Three lower bounds compared for a linear rotor in an axial field

(a) A linear rotor has H = L² + V with V = cos²θ − cos⁴θ, in units of its rotational constant. E₀ is its lowest energy. Bound E₀ by a solvable potential, by a factorization and by Temple's inequality.
(b) As in (a), with V = 4 cos²θ − cos⁴θ.
(c) As in (a), with V = 6 cos²θ − cos⁴θ.

Bounds are rounded outwards (lower ones down, upper ones up), and energy variances are rounded up. Gaps, percentages and ratios of misses come from the rounded numbers as printed.

(a) The ground state has no node, so work among functions of θ alone. Here ∇²ψ = ψ″ + ψ′ cot θ, with weight sin θ. With c = cos θ ∈ [−1, 1], V = c² − c⁴.

Without V, level n is n(n + 1). Since
  V = c² − c⁴ = c²(1 − c²) ≥ 0
min–max gives E₀ ≥ 0.

For real W(θ), integrating ‖ψ′ + Wψ‖² by parts gives H = A†A + U, with A = d/dθ + W and U = V + div W − W², where div W = W′ + W cot θ. As A†A ≥ 0, E₀ ≥ inf U, and a number lies under U if the difference can be written with no negative term. With W = (bc³ + ac) sin θ, U = b²c⁸ + (2ab − b²)c⁶ + (a² − 2ab + 5b − 1)c⁴ + (−a² + 3a − 3b + 1)c² − a, and inf U is largest near a = −0.134 and b = 0.200. For W = (c³/5 − 2c/15) sin θ,
  div W = c⁴ − c² + 2/15 and W² = −c⁸/25 + 7c⁶/75 − 16c⁴/225 + 4c²/225
  U = c⁸/25 − 7c⁶/75 + 16c⁴/225 − 4c²/225 + 2/15
  U − 283/2160 = (c² − 1/6)²[(1/25)(c² − 1)² + 1/300] + (1/900)(1 − c²) ≥ 0
so E₀ ≥ 283/2160 > 0.13101.

Let E₁ be the next level in this sector. Without V, level n is n(n + 1). Since
  V = c² − c⁴ = c²(1 − c²) ≥ 0
min–max gives E₁ ≥ 2. If E₁ ≥ ρ, then (H − E₀)(H − ρ) ≥ 0, so a state of mean energy η < ρ and variance σ² gives Temple's bounds η − σ²/(ρ − η) ≤ E₀ ≤ η.

For ψ = 1, Hψ = c² − c⁴. Averaging over the normalized measure, ⟨cⁿ⁺²⟩/⟨cⁿ⟩ = (n + 1)/(n + 3) and odd moments vanish, so ⟨c²⟩ = 1/3, ⟨c⁴⟩ = 1/5, ⟨c⁶⟩ = 1/7 and ⟨c⁸⟩ = 1/9. Then
  (ψ, Hψ) = ⟨−c⁴ + c²⟩ = −1/5 + 1/3 = 2/15
  ‖Hψ‖² = ⟨c⁸ − 2c⁶ + c⁴⟩ = 1/9 − 2/7 + 1/5 = 8/315
so η = 2/15 and σ² = 8/315 − (2/15)² = 4/525. Thus E₀ ≥ 2/15 − (4/525)/(2 − 2/15) = 19/147 > 0.12925.

So 0.13101 ≤ E₀ ≤ 0.13334, a gap of 1.8% of the zero-point energy. Numerically (uncertified) E₀ ≈ 0.132739. On the same scale the lower bounds 0.00000, 0.13101 and 0.12925 miss it by 100%, 1.3% and 2.6%, and the upper by 0.45%. Here the factorization comes 0.003489/0.001729 ≈ 2.0 times closer than Temple's inequality.

(b) With c = cos θ ∈ [−1, 1], V = 4c² − c⁴.

Without V, level n is n(n + 1). Since
  V = 4c² − c⁴ = c²(4 − c²) ≥ 0
min–max gives E₀ ≥ 0.

With W = ac sin θ, U = (a² − 1)c⁴ + (−a² + 3a + 4)c² − a, and inf U is largest near a = −1.00. For W = −c sin θ,
  div W = 1 − 3c² and W² = c² − c⁴
  U = 1
so E₀ ≥ 1.

Without V, level n is n(n + 1). Since
  V = 4c² − c⁴ = c²(4 − c²) ≥ 0
min–max gives E₁ ≥ 2.

For ψ = 1 − 3c²/8, (H − 1)ψ = 3c⁶/8 − 5c⁴/2 + 17c²/8 − 1/4. Averaging over the normalized measure, ⟨cⁿ⁺²⟩/⟨cⁿ⟩ = (n + 1)/(n + 3) and odd moments vanish, so ⟨c²⟩ = 1/3, ⟨c⁴⟩ = 1/5, ⟨c⁶⟩ = 1/7, ⟨c⁸⟩ = 1/9, ⟨c¹⁰⟩ = 1/11 and ⟨c¹²⟩ = 1/13. Then
  ‖ψ‖² = ⟨9c⁴/64 − 3c²/4 + 1⟩ = 9/320 − 1/4 + 1 = 249/320
  (ψ, (H − 1)ψ) = ⟨−9c⁸/64 + 21c⁶/16 − 211c⁴/64 + 71c²/32 − 1/4⟩ = −1/64 + 3/16 − 211/320 + 71/96 − 1/4 = 1/480
  ‖(H − 1)ψ‖² = ⟨9c¹²/64 − 15c¹⁰/8 + 251c⁸/32 − 173c⁶/16 + 369c⁴/64 − 17c²/16 + 1/16⟩ = 9/832 − 15/88 + 251/288 − 173/112 + 369/320 − 17/48 + 1/16 = 20689/720720
so η = 1 + (1/480)/(249/320) = 749/747 and σ² = (20689/720720)/(249/320) − (2/747)² < 0.0369. Thus E₀ ≥ 749/747 − 0.0369/(2 − 749/747) > 0.96567.

So 1.00000 ≤ E₀ ≤ 1.00268, a gap of 0.27% of the zero-point energy. Numerically (uncertified) E₀ ≈ 1.000000. On the same scale the lower bounds 0.00000, 1.00000 and 0.96567 miss it by 100%, under 0.0001% and 3.4%, and the upper by 0.27%.

(c) With c = cos θ ∈ [−1, 1], V = 6c² − c⁴.

Without V, level n is n(n + 1). Since
  V = 6c² − c⁴ = c²(6 − c²) ≥ 0
min–max gives E₀ ≥ 0.

With W = ac sin θ, U = (a² − 1)c⁴ + (−a² + 3a + 6)c² − a, and inf U is largest near a = −1.44. For W = −(7c/5) sin θ,
  div W = 7/5 − 21c²/5 and W² = 49c²/25 − 49c⁴/25
  U = 24c⁴/25 − 4c²/25 + 7/5
  U − 209/150 = 24c⁴/25 − 4c²/25 + 1/150 = (24/25)(c² − 1/12)² ≥ 0
so E₀ ≥ 209/150 > 1.393.

Without V, level n is n(n + 1). Since
  V = 6c² − c⁴ = c²(6 − c²) ≥ 0
min–max gives E₁ ≥ 2.

For ψ = 1 − c²/2, (H − 1)ψ = c⁶/2 − 4c⁴ + 7c²/2. Averaging over the normalized measure, ⟨cⁿ⁺²⟩/⟨cⁿ⟩ = (n + 1)/(n + 3) and odd moments vanish, so ⟨c²⟩ = 1/3, ⟨c⁴⟩ = 1/5, ⟨c⁶⟩ = 1/7, ⟨c⁸⟩ = 1/9, ⟨c¹⁰⟩ = 1/11 and ⟨c¹²⟩ = 1/13. Then
  ‖ψ‖² = ⟨c⁴/4 − c² + 1⟩ = 1/20 − 1/3 + 1 = 43/60
  (ψ, (H − 1)ψ) = ⟨−c⁸/4 + 5c⁶/2 − 23c⁴/4 + 7c²/2⟩ = −1/36 + 5/14 − 23/20 + 7/6 = 109/315
  ‖(H − 1)ψ‖² = ⟨c¹²/4 − 4c¹⁰ + 39c⁸/2 − 28c⁶ + 49c⁴/4⟩ = 1/52 − 4/11 + 13/6 − 4 + 49/20 = 584/2145
so η = 1 + (109/315)/(43/60) = 1339/903 and σ² = (584/2145)/(43/60) − (436/903)² < 0.147. Thus E₀ ≥ 1339/903 − 0.147/(2 − 1339/903) > 1.198.

So 1.393 ≤ E₀ ≤ 1.483, a gap of 6.1% of the zero-point energy. Numerically (uncertified) E₀ ≈ 1.4698. On the same scale the lower bounds 0.000, 1.393 and 1.198 miss it by 100%, 5.2% and 18%, and the upper by 0.90%. Here the factorization comes 0.2718/0.0768 ≈ 3.5 times closer than Temple's inequality.